Bazley's bounds for two particles in a three-dimensional trap, with softened dipolar repulsion

Two particles in ℝ³ have H = ½(p₁² + p₂² + r₁² + r₂²) + V in oscillator units, with V = 10/(8 + r³) at distance r. E is the lowest level with relative angular momentum 1 (as for polarized fermions) and an unexcited centre of mass.

Bounds are rounded outwards (lower ones down, upper ones up). Gaps come from the printed numbers.

Write the state as f(r) times the free r exp(−r²/4). On f, H = 4 + K + V, and means ⟨…⟩ have the weight r⁴ exp(−r²/2). Here Krᵏ = k rᵏ − k(k + 3) rᵏ⁻², so Kr² = −10 + 2r² and Kr⁴ = −28r² + 4r⁴. ⟨Krᵏ⟩ = 0 and ⟨r⟩ = μ = (8/3)√(2/π) ≈ 2.127692 give ⟨r²⟩ = 5, ⟨r³⟩ = 6μ, ⟨r⁴⟩ = 35, ⟨r⁵⟩ = 48μ, ⟨r⁶⟩ = 315, ⟨r⁷⟩ = 480μ, ⟨r⁸⟩ = 3465, ⟨r⁹⟩ = 5760μ and ⟨r¹¹⟩ = 80640μ.

K has eigenfunctions f₀ = 1, f₁ = 1 − (1/5)r² and f₂ = 1 − (2/5)r² + (1/35)r⁴, at 0, 2 and 4, and ⟨f₁²⟩ = ⟨1 − (2/5)r² + (1/25)r⁴⟩ = 1 − 2 + 7/5 = 2/5 and ⟨f₂²⟩ = ⟨1 − (4/5)r² + (38/175)r⁴ − (4/175)r⁶ + (1/1225)r⁸⟩ = 1 − 4 + 38/5 − 36/5 + 99/35 = 8/35. If P projects on the first n, Schwarz's inequality gives Bazley's V ≥ P(PV⁻¹P)⁻¹P. K plus this smaller operator is an n × n matrix with all other levels untouched, so its levels are lower bounds. V⁻¹ = (8 + r³)/10 needs
⟨f₀|8 + r³|f₀⟩ = ⟨8 + r³⟩ = 8 + 6μ
⟨f₀|8 + r³|f₁⟩ = ⟨8 − (8/5)r² + r³ − (1/5)r⁵⟩ = 8 − 8 + 6μ − (48/5)μ = −(18/5)μ
⟨f₁|8 + r³|f₁⟩ = ⟨8 − (16/5)r² + r³ + (8/25)r⁴ − (2/5)r⁵ + (1/25)r⁷⟩ = 16/5 + 6μ
⟨f₀|8 + r³|f₂⟩ = ⟨8 − (16/5)r² + r³ + (8/35)r⁴ − (2/5)r⁵ + (1/35)r⁷⟩ = (18/35)μ
⟨f₁|8 + r³|f₂⟩ = ⟨8 − (24/5)r² + r³ + (152/175)r⁴ − (3/5)r⁵ − (8/175)r⁶ + (19/175)r⁷ − (1/175)r⁹⟩ = −(18/5)μ
⟨f₂|8 + r³|f₂⟩ = ⟨8 − (32/5)r² + r³ + (304/175)r⁴ − (4/5)r⁵ − (32/175)r⁶ + (38/175)r⁷ + (8/1225)r⁸ − (4/175)r⁹ + (1/1225)r¹¹⟩ = 64/35 + 6μ.
Normalized, V⁻¹ ≈ [[2.077, −1.211, 0.2289], [−1.211, 3.992, −2.533], [0.2289, −2.533, 6.385]], which is inverted before rounding.
n = 1 gives the level 10/(8 + 6μ) ≈ 0.482 < 2, so E − 4 ≥ 0.481.
For n = 2, inverting and adding K gives [[0.585, 0.178], [0.178, 2.304]], with lowest eigenvalue 1.4445 − √(0.8595² + 0.178²) ≈ 0.567 < 4, so E − 4 ≥ 0.566.
For n = 3, inverting and adding K gives [[0.6067, 0.2276, 0.0685], [0.2276, 2.4202, 0.1586], [0.0685, 0.1586, 4.2171]], with lowest eigenvalue 0.578 < 6, so E − 4 ≥ 0.577.

Rayleigh–Ritz in the same functions gives upper bounds. Here are the bounds on E − 4, with gaps relative to V's shift of this level, about 0.579.
n | lower | upper | gap
1 | 0.481 | 0.612 | 23%
2 | 0.566 | 0.581 | 2.6%
4 | 0.57931 | 0.57948 | 0.029%
8 | 0.579446 | 0.579476 | 0.0052%
16 | 0.57947438 | 0.57947463 | 4.3×10⁻⁵%
32 | 0.57947462422 | 0.57947462475 | 9.2×10⁻⁸%
Altogether 4.57947462422 ≤ E ≤ 4.57947462475.